Free energy of the spin-½ XYZ model on the edge-decorated diamond lattice at T = 8

The infinite edge-decorated diamond lattice has sites A to F in each cell (x,y,z). The bonds are A–B, A–F(0,0,−1), B–C, B–D, B–E(−1,0,0), C–F(0,−1,0), D–F, E–F and their translates, where a bare letter means cell 0. Each site has Pauli matrices X, Y, Z, and H is the sum of XᵢXⱼ + 2 YᵢYⱼ + 4 ZᵢZⱼ over bonds. Bound f = −T ln tr e^(−H/T) per site.

Bounds are rounded outwards (lower ones down, upper ones up). Gaps and their scale Δ come from the printed numbers, and Δ is rounded up.

Cover the lattice with copies of a tile of N sites. The product of their Gibbs states gives Nf ≤ −T ln tr e^(−H_tile/T) + ⟨cut bonds⟩ (Gibbs–Bogoliubov). For a lower bound, put bonds related by H's symmetries in one class, and divide each coupling in the tile by the share of its class that the tiles keep. H is then the mean of that tiling's symmetric images, and as f is concave in H, Nf is at least the scaled tile's free energy.

The tile 1 = A, 2 = B, 3 = C, 4 = D, 5 = E, 6 = F has the trace e^(2.88) + e^(2.86) + e^(2.44) + e^(2.28) + e^(1.95) + … ≈ 145.84, and the cut bonds average zero, so f ≤ −6.6433. Scaling 1–2, 2–3, 2–4, 4–6, 5–6 by 8/5 makes the trace e^(4.61) + e^(4.57) + e^(3.91) + e^(3.64) + e^(3.12) + … ≈ 454.896, so f ≥ −8.1601.

Now order the sites by z, then y, then x, then letter. Give each a shield, a few earlier sites, and let h be its bonds to earlier sites. By strong subadditivity, f is at least the mean over sites of ⟨h⟩ − T[S(site and shield) − S(shield)]. Each term alone is at least −T ln λmax(R), where R is e^(−h/T) traced over the site.
A has the earlier neighbour F(0,0,−1), and R = 2.377. Its shield then grows by E(−1,0,0), F(0,−1,0), F(1,−1,0).
B has the earlier neighbours A, E(−1,0,0), and R has eigenvalues 2.000, 2.439, 3.278, 3.488. Its shield then grows by F(0,−1,0), F(1,−1,0).
C has the earlier neighbours B, F(0,−1,0), and R has eigenvalues 2.000, 2.439, 3.278, 3.488.
D has the earlier neighbour B, and R = 2.377. Its shield then grows by F(1,−1,0), F(0,1,−1), F(1,0,−1).
E has no earlier neighbour, and R = 2.000. Its shield then grows by D, F(1,−1,0), F(1,0,−1), F(0,1,−1).
F has the earlier neighbours E, D, and R has eigenvalues 2.000, 2.439, 3.278, 3.488. Its shield then grows by F(0,1,−1), F(−1,0,0).
So −(4/3) ln(2.377 × 3.488 × 3.488 × 2.377 × 2.000 × 3.488) gives f ≥ −8.24. The Markov entropy decomposition instead minimizes that mean over density matrices that agree wherever their images under H's symmetries overlap, with shields grown to k sites. Its gap to the best tiling's f ≤ −6.6433 is given relative to Δ = 1.81, the most that the best lower bound lets f lie below −T ln 2.
k | unknown averages | f ≥ | gap/Δ | time
1 | 9 | −7.5645 | 51% | 0.3 s
2 | 18 | −7.4929 | 47% | 0.3 s
3 | 111 | −7.3616 | 40% | 0.9 s
4 | 489 | −7.3520 | 39% | 4 s

These are some uncertified averages in the density matrices that attain those bounds, with a dash where none of them holds the sites.
average | k = 1 | k = 2 | k = 4
⟨XX⟩ on A, B | −0.217 | −0.214 | −0.213
⟨YY⟩ on A, B | −0.282 | −0.277 | −0.273
⟨ZZ⟩ on A, B | −0.553 | −0.521 | −0.477
⟨ZZ⟩ on A, E(−1,0,0) | 0.399 | 0.269 | 0.219
⟨ZZ⟩ on F(0,0,−1), E(−1,0,0) | – | −0.170 | −0.117
⟨ZZ⟩ on B, F(0,−1,0) | 0.735 | 0.716 | 0.217
⟨ZZ⟩ on D, F(1,−1,0) | – | −0.225 | −0.100
⟨ZZ⟩ on B, F(1,−1,0) | – | 0.407 | 0.161

With translations as the only lattice symmetry, k = 3 gives −7.3791. For comparison, the high-temperature series −T ln 2 − 14T⁻¹ − (32/3)T⁻² + 105T⁻³ is no bound. It is set beside the bounds on f here.
T | k = 3 ≥ | tiles ≤ | series
32 | −22.628 | −22.459 | −22.625
16 | −11.995 | −11.651 | −11.981
8 | −7.362 | −6.643 | −7.257
4 | −6.139 | −4.689 | −5.299
2 | −6.134 | −4.108 | 2.072